Free energy of the four-state Potts model with couplings of both signs on the triangle-centred kagome lattice with two types of bond

The infinite triangle-centred kagome lattice has sites A to E in each cell (x,y). With a bare letter meaning cell 0, the bonds of type 1 are the translates of A–B, A–C(−1,0), A–E(0,−1), B–C, B–C(−1,0), B–E, B–E(0,−1), C–E and C–E(1,−1); those of type 2 are the translates of B–D, C–D and D–E. Each site has one of the colours a, b, c, d, and δᵢⱼ is 1 for equal colours and 0 otherwise. The Boltzmann weight has a factor 2^δᵢⱼ for each bond of type 1 and (5/6)^δᵢⱼ for each bond of type 2. Z sums these weights on a box of N sites with free boundaries. Bound p = lim (ln Z)/N, which is −βf per site.

Bounds are rounded outwards (lower ones down, upper ones up). Gaps and percentages come from the printed numbers.

The best product state found is uniform. By Gibbs–Bogoliubov, p is at least any state's entropy plus its mean log weight, here ln 4 + (9/20) ln 2 + (3/20) ln(5/6), so p ≥ 1.6708.

Order the sites by y, then x, then letter, and write the weight as a product of one factor W per site, which depends on that site and on a few earlier ones, its shield. Summing over the last site turns its W into a number R(shield), and so on backwards, so each site multiplies Z by between min R and max R. Moving a positive factor from some sites in one W to their translates in another leaves p unchanged, and can make R more even. Each site is numbered 0, and its shield 1, 2, … is the first k of its list, but always includes those before the semicolon, with which it interacts.
A: C(−1,0), E(0,−1); E(1,−1), E(−1,0), E(2,−1), E(−2,0), E(3,−1)
B: A, C(−1,0), E(0,−1); E(1,−1), E(−1,0), E(2,−1), E(−2,0)
C: B, E(1,−1); E(2,−1), E(−1,0), E(3,−1), E(−2,0), E(4,−1)
D: C, B; E(−1,0), E(2,−1), E(−2,0), E(1,−1), E(3,−1)
E: D, C, B; E(−1,0), E(2,−1), E(−2,0), E(1,−1)
Shield states are listed up to permuting the colours.

With nothing moved, only the sites that interact with site 0 matter.
A: W = 2^(δ₀₁ + δ₀₂), so R(aa) = 4 + 3 = 7, R(ab) = 2×2 + 2 = 6.
B: W = 2^(δ₀₁ + δ₀₂ + δ₀₃), so R(aaa) = 8 + 3 = 11, R(aab) = R(aba) = R(abb) = 4 + 2 + 2 = 8, R(abc) = 3×2 + 1 = 7.
C: W = 2^(δ₀₁ + δ₀₂), so R(aa) = 4 + 3 = 7, R(ab) = 2×2 + 2 = 6.
D: W = (5/6)^(δ₀₁ + δ₀₂), so R(aa) = 25/36 + 3 = 133/36, R(ab) = 2×5/6 + 2 = 11/3.
E: W = 2^(δ₀₂ + δ₀₃) · (5/6)^δ₀₁, so R(aaa) = 10/3 + 3 = 19/3, R(aab) = R(aba) = 5/3 + 2 + 2 = 17/3, R(abb) = 5/6 + 4 + 2 = 41/6, R(abc) = 5/6 + 2×2 + 1 = 35/6.
Hence 6 × 7 × 6 × 11/3 × 17/3 ≤ e^(5p) ≤ 7 × 11 × 7 × 133/36 × 41/6, and 1.712 ≤ p ≤ 1.904.

At k = 2, move factors from 1,2 of A to 0,2 of C; 1,2 of B to 0,1 of A; 1,3 of B to 0,2 of A; 2,3 of B to 0,2 of C; 2,3 of E to 0,1 of C; 1,2 of E to 0,1 of D and 1,3 of E to 0,2 of D.
A: W = 2^(δ₀₁ + δ₀₂) · (4/5)^δ₁₂ · (7/6)^(δ₀₁ + δ₀₂), so R(aa) = 196/45 + 3×4/5 = 304/45, R(ab) = 2×7/3 + 2 = 20/3.
B: W = 2^(δ₀₁ + δ₀₂ + δ₀₃) · (6/7)^(δ₁₂ + δ₁₃ + δ₂₃), so R(aaa) = 1728/343 + 3×216/343 = 2376/343, R(aab) = R(aba) = R(abb) = 24/7 + 12/7 + 2×6/7 = 48/7, R(abc) = 3×2 + 1 = 7.
C: W = 2^(δ₀₁ + δ₀₂) · (5/4)^δ₀₂ · (7/6)^(δ₀₁ + δ₀₂), so R(aa) = 245/36 + 3 = 353/36, R(ab) = 7/3 + 35/12 + 2 = 29/4.
D: W = (5/6)^(δ₀₁ + δ₀₂) · (23/24)^(δ₀₁ + δ₀₂), so R(aa) = 0.638 + 3 = 3.638, R(ab) = 2×0.7986 + 2 ≈ 3.597.
E: W = 2^(δ₀₂ + δ₀₃) · (5/6)^δ₀₁ · (6/7)^δ₂₃ · (24/23)^(δ₁₂ + δ₁₃), so R(aaa) = 3.1110 + 3×0.9333 ≈ 5.911, R(aab) = R(aba) = 1.7391 + 2.0870 + 2×1.0435 ≈ 5.913, R(abb) = 0.714 + 3.429 + 2×0.857 = 5.857, R(abc) = 0.833 + 2×2.000 + 1 = 5.833.
Hence, rounding outwards, 20/3 × 48/7 × 29/4 × 3.597 × 5.833 ≤ e^(5p) ≤ 304/45 × 7 × 353/36 × 3.638 × 5.914, and 1.769 ≤ p ≤ 1.842.

At k = 4, move factors from 1,2 of A to 0,2 of C; 1,2 of B to 0,1 of A; 1,3 of B to 0,2 of A; 2,3 of B to 0,2 of C; 3,4 of B to 4,0 of E; 1,2 of C to 0,4 of B; 2,3 of E to 0,1 of C; 1,2 of E to 0,1 of D and 1,3 of E to 0,2 of D.
A: W = 2^(δ₀₁ + δ₀₂) · (17/22)^δ₁₂ · (6/5)^δ₀₁ · (11/9)^δ₀₂, so R(aaaa) = R(aaab) = R(aaba) = R(aabb) = R(aabc) = 68/15 + 3×17/22 = 2261/330, and otherwise R = 308/45.
B: W = 2^(δ₀₁ + δ₀₂ + δ₀₃) · (5/6)^δ₁₂ · (9/11)^δ₁₃ · (15/17)^δ₂₃ · (16/17)^δ₃₄ · (19/14)^δ₀₄, so R(aaaa) = 7.846, R(aaab) = 4.813 + 0.816 + 2×0.602 = 6.833, R(aaba) = 4.524 + 1.667 + 2×0.833 = 7.857, R(aabb) = 6.835, R(aabc) = 6.964, R(abaa) = R(abcc) = 7.261, R(abab) = 7.130, R(abac) = 6.838, R(abba) = 7.689, R(abbb) = 7.830, R(abbc) = 7.374, R(abca) = R(abcb) = 7.714, R(abcd) = 7.357.
C: W = 2^(δ₀₁ + δ₀₂) · (22/17)^δ₀₂ · (17/15)^δ₀₂ · (14/19)^δ₁₂ · (34/29)^δ₀₁, so R(aaaa) = R(aaab) = R(aaba) = R(aabb) = R(aabc) = 5.068 + 3×0.737 = 7.279, and otherwise R = 7.278.
D: W = (5/6)^(δ₀₁ + δ₀₂) · (26/27)^(δ₀₁ + δ₀₂), so R(aaaa) = R(aaab) = R(aaba) = R(aabb) = R(aabc) = 0.644 + 3 = 3.644, and otherwise R = 3.605.
E: W = 2^(δ₀₂ + δ₀₃) · (5/6)^δ₀₁ · (17/16)^δ₀₄ · (29/34)^δ₂₃ · (27/26)^(δ₁₂ + δ₁₃), so R(aaaa) = 6.017, R(aaab) = 5.883, R(aaba) = R(abaa) = 5.993, R(aabb) = R(abab) = 6.014, R(aabc) = R(abac) = 5.950, R(abba) = 0.755 + 3.412 + 2×0.853 = 5.873, R(abbb) = 0.711 + 3.625 + 2×0.853 = 6.042, R(abbc) = 5.882, R(abca) = 5.885, R(abcb) = R(abcc) = 5.958, R(abcd) = 5.896.
Hence, rounding outwards, 308/45 × 6.832 × 7.278 × 3.604 × 5.872 ≤ e^(5p) ≤ 2261/330 × 7.858 × 7.279 × 3.644 × 6.042, and 1.776 ≤ p ≤ 1.813.

Next, arbitrary moved factors are optimized for each side separately, the lower one by a local search. The upper bound is then the Markov entropy decomposition, which replaces the entropy per site by that of a site given its shield. Gaps are relative to Δ = p − 1.6709, the gain over uniformly random states, which is 0.121 at the midpoint of the best bounds.
k | shield states | p ≥ | p ≤ | gap/Δ | time
2 | 16 | 1.773 | 1.836 | 52% | 0.09 s
3 | 25 | 1.773 | 1.836 | 52% | 0.08 s
4 | 75 | 1.7886 | 1.7983 | 8.0% | 0.1 s
5 | 255 | 1.7898 | 1.7953 | 4.5% | 0.2 s
6 | 935 | 1.7907 | 1.7927 | 1.7% | 1 s
7 | 3,575 | 1.79127 | 1.79184 | 0.47% | 16 s

The Bethe approximation, 1.7624, lies 24% of Δ below the best lower bound. At k = 5, the upper bound is 1.904 with nothing moved, no better with one-site factors, 1.7993 with pairs, 1.7957 with triples and 1.7953 with four-site factors, as with all factors.

The local distribution that attains the k = 7 upper bound has, uncertified, ⟨δᵢⱼ⟩ = 0.483 on type 1 and ⟨δᵢⱼ⟩ = 0.202 on type 2, against 0.250 and 0.250 in the product state. With the weight (5/6)^(δᵢⱼ) changed to w^(δᵢⱼ), the bounds on p are these.
w | product state ≥ | k = 5 ≥ | k = 5 ≤
3/5 | 1.628 | 1.7564 | 1.7627
3/4 | 1.655 | 1.7777 | 1.7834
4/5 | 1.664 | 1.7849 | 1.7905
5/6 | 1.670 | 1.7898 | 1.7953
7/8 | 1.678 | 1.7959 | 1.8013
10/11 | 1.683 | 1.8010 | 1.8063
11/10 | 1.712 | 1.8296 | 1.8350